Band minimum with Rashba spin–orbit coupling and a Zeeman term, in a rectangular lattice with plane group p2gg

A spin-½ particle in the infinite plane has H = p² + 0.3 p₁σy − 0.3 p₂σx + 0.05 σz + V, where p₁ and p₂ are the components of −i∇ along ∇x and across it (on the side of ∇y), and

V = −1.5 C₁ − 2 C₂
C₁ = sin 2x sin y
C₂ = sin x sin 2y

The coordinates are the phases bᵢ·r of the cell's reciprocal basis, so ∇² = ∂x² + 2∂y², with energies in units of ħ²b₁²/2m. Reciprocal vectors G = (h, j) have integer entries, and |G|² = h² + 2j². Bound its least energy E₁ over all Bloch vectors.

Bounds are rounded outwards (lower ones down, upper ones up), and squared distances are rounded up. Percentages come from the printed numbers.

Term by term V ≥ −(1.5×1 + 2×1) = −3.5, and subdividing the cell proves V ≥ v = −2.71. First bound E₀, the least energy of p² + V, whose eigenfunction is positive and so fully symmetric.

function | t = p² | mean square
f₁ = 1 | 0 | 1
f₂ = cos x cos y | 3 | 1/4
f₃ = cos 2x | 4 | 1/2
f₄ = sin 2x sin y | 6 | 1/4
f₅ = sin x sin 2y | 9 | 1/4
f₆ = cos 3x cos y | 11 | 1/4
f₇ = cos x cos 3y | 19 | 1/4
f₈ = cos 3x cos 3y | 27 | 1/4
f₉ = cos 4y | 32 | 1/2
f₁₀ = cos 2x cos 4y | 36 | 1/4

C₁f₁ = f₄
C₂f₁ = f₅
Vf₁ = −1.5 f₄ − 2 f₅
C₁f₅ = (1/4) f₂ − (1/4) f₆ − (1/4) f₇ + (1/4) f₈
C₂f₅ = (1/4) f₁ − (1/4) f₃ − (1/4) f₉ + (1/4) f₁₀
Vf₅ = −0.5 f₁ − 0.375 f₂ + 0.5 f₃ + 0.375 f₆ + 0.375 f₇ − 0.375 f₈ + 0.5 f₉ − 0.5 f₁₀

Orthogonal to f₁ and f₅, p² + V ≥ t + v ≥ 3 − 2.71 = 0.29. So E = −0.274 is a lower bound if the Schur complement of p² + V − E on f₁ and f₅ is nonnegative. Each other function lowers that by at most the product of its couplings over t + v − E, which leaves [[a, b], [b, c]], with
a = 0.274 − 0.5625/3.564 ≥ 0.1161
c = 2.3185 − (9/256)/0.564 − 0.125/1.564 − (9/256)/8.564 − (9/256)/16.564 − (9/256)/24.564 − 0.125/29.564 − 0.0625/33.564 ≥ 2.1624
b = −0.5
As a > 0 and ac ≥ b², E₀ ≥ −0.274. From above, f₁ + u f₅ has energy (−u + 2.25 u²)/(1 + 0.25 u²), and u = 0.22 gives E₀ ≤ −0.109. More functions give −0.20709 ≤ E₀ ≤ −0.20708.

Without V the least energy is min [p² − √(0.09 p² + 0.0025)] = −0.05, so E₁ ≥ −2.7600. Multiplying the minimizing spinor plane wave by that eigenfunction gives E₁ ≤ E₀ − 0.05 ≤ −0.2570. Completing squares, H = (p₁ + 0.15σy)² + (p₂ − 0.15σx)² − 0.045 + 0.05σz + V. A gauge field, even a matrix one, can't bring the kinetic energy below that of the spinor's modulus, so this diamagnetic inequality gives E₁ ≥ E₀ − 0.045 − 0.05 ≥ −0.3021. Or give a share s of p² to the spin terms and the rest to V, and add the two parts' least energies. These rows include the best of s = 0.1, 0.2, …, 0.9:

s | spin part ≥ | lattice part ≥ | E₁ ≥
0.2 | −0.1181 | −0.2601 | −0.3782
0.4 | −0.0674 | −0.3492 | −0.4166

V's symmetries, with the spin turned to match and time reversed for each reflection, leave 1/4 of the zone, a quadrilateral with corners Γ = (0, 0), X = (1/2, 0), Y = (0, 1/2) and S = (1/2, 1/2). Keep 214 spinor waves, and use H ≥ p² − 0.3 |p| − 2.76 on the rest, with |p| ≥ |G| − max |k|, in a Schur complement at energy 0.8, to get a lower matrix. Cut the domain into cells, and let μ be the lower matrix's least eigenvalue at k, which is at most the lowest band there. For any point c, μ − |k − c|² is concave in k, so its least value at the corners bounds the whole cell. With rounded entries, eight triangles give E₁ ≥ −0.2696:

corners | μ there | c | squared distance to c | least difference
Γ, (0, 1/4), (1/8, 1/8) | −0.2598, −0.2043, −0.2447 | (0, 0.07) | 0.0098, 0.0648, 0.0217 | −0.2696
Γ, (1/4, 0), (1/8, 1/8) | −0.2598, −0.2376, −0.2447 | (0.08, 0.02) | 0.0072, 0.0297, 0.0241 | −0.2688
(0, 1/4), Y, (1/4, 1/4) | −0.2043, 0.0486, −0.1661 | (0.05, 0.25) | 0.0025, 0.1275, 0.0400 | −0.2068
(1/8, 1/8), (0, 1/4), (1/4, 1/4) | −0.2447, −0.2043, −0.1661 | (0.12, 0.13) | 0.0001, 0.0432, 0.0457 | −0.2475
(1/8, 1/8), (1/4, 0), (1/4, 1/4) | −0.2447, −0.2376, −0.1661 | (0.18, 0.07) | 0.0091, 0.0147, 0.0697 | −0.2538
(1/4, 0), X, (1/4, 1/4) | −0.2376, −0.1244, −0.1661 | (0.25, 0.05) | 0.0050, 0.0675, 0.0800 | −0.2461
(1/4, 1/4), Y, S | −0.1661, 0.0486, 0.2211 | (1/4, 1/4) | 0, 0.1875, 0.1875 | −0.1661
(1/4, 1/4), X, S | −0.1661, −0.1244, 0.2211 | (0.35, 0.15) | 0.0300, 0.0675, 0.2675 | −0.1961

Ritz's value at Γ gives E₁ ≤ −0.259759. The slack is the distance to the best upper bound, as a share of E₀ − E₁ ≈ 0.0527. Now bisect the worst cell repeatedly, each half keeping its parent's bound if that is better. Here the corner values and distances aren't rounded.

method | E₁ ≥ | slack | time
diamagnetic | −0.3021 | 80% | –
sharing, s = 0.2 | −0.3782 | 225% | –
two triangles | −0.2849 | 48% | 80 ms
eight triangles | −0.2695 | 18% | 0.5 s
30 triangles | −0.25990 | 0.27% | 1.9 s
120 triangles | −0.259761 | 0.0038% | 8.2 s

So −0.259761 ≤ E₁ ≤ −0.259759. The spin terms gain between 1.05 and 1.06 times what they do without V. At other couplings:

spin–orbit terms times | E₀ − E₁ | without V | a near-best k
0.5 | [0.0506, 0.0507] | 0.0500 | (0, 0)
1 | [0.0526, 0.0527] | 0.0500 | (0, 0)
1.5 | [0.0671, 0.0672] | 0.0630 | (0.19, 0)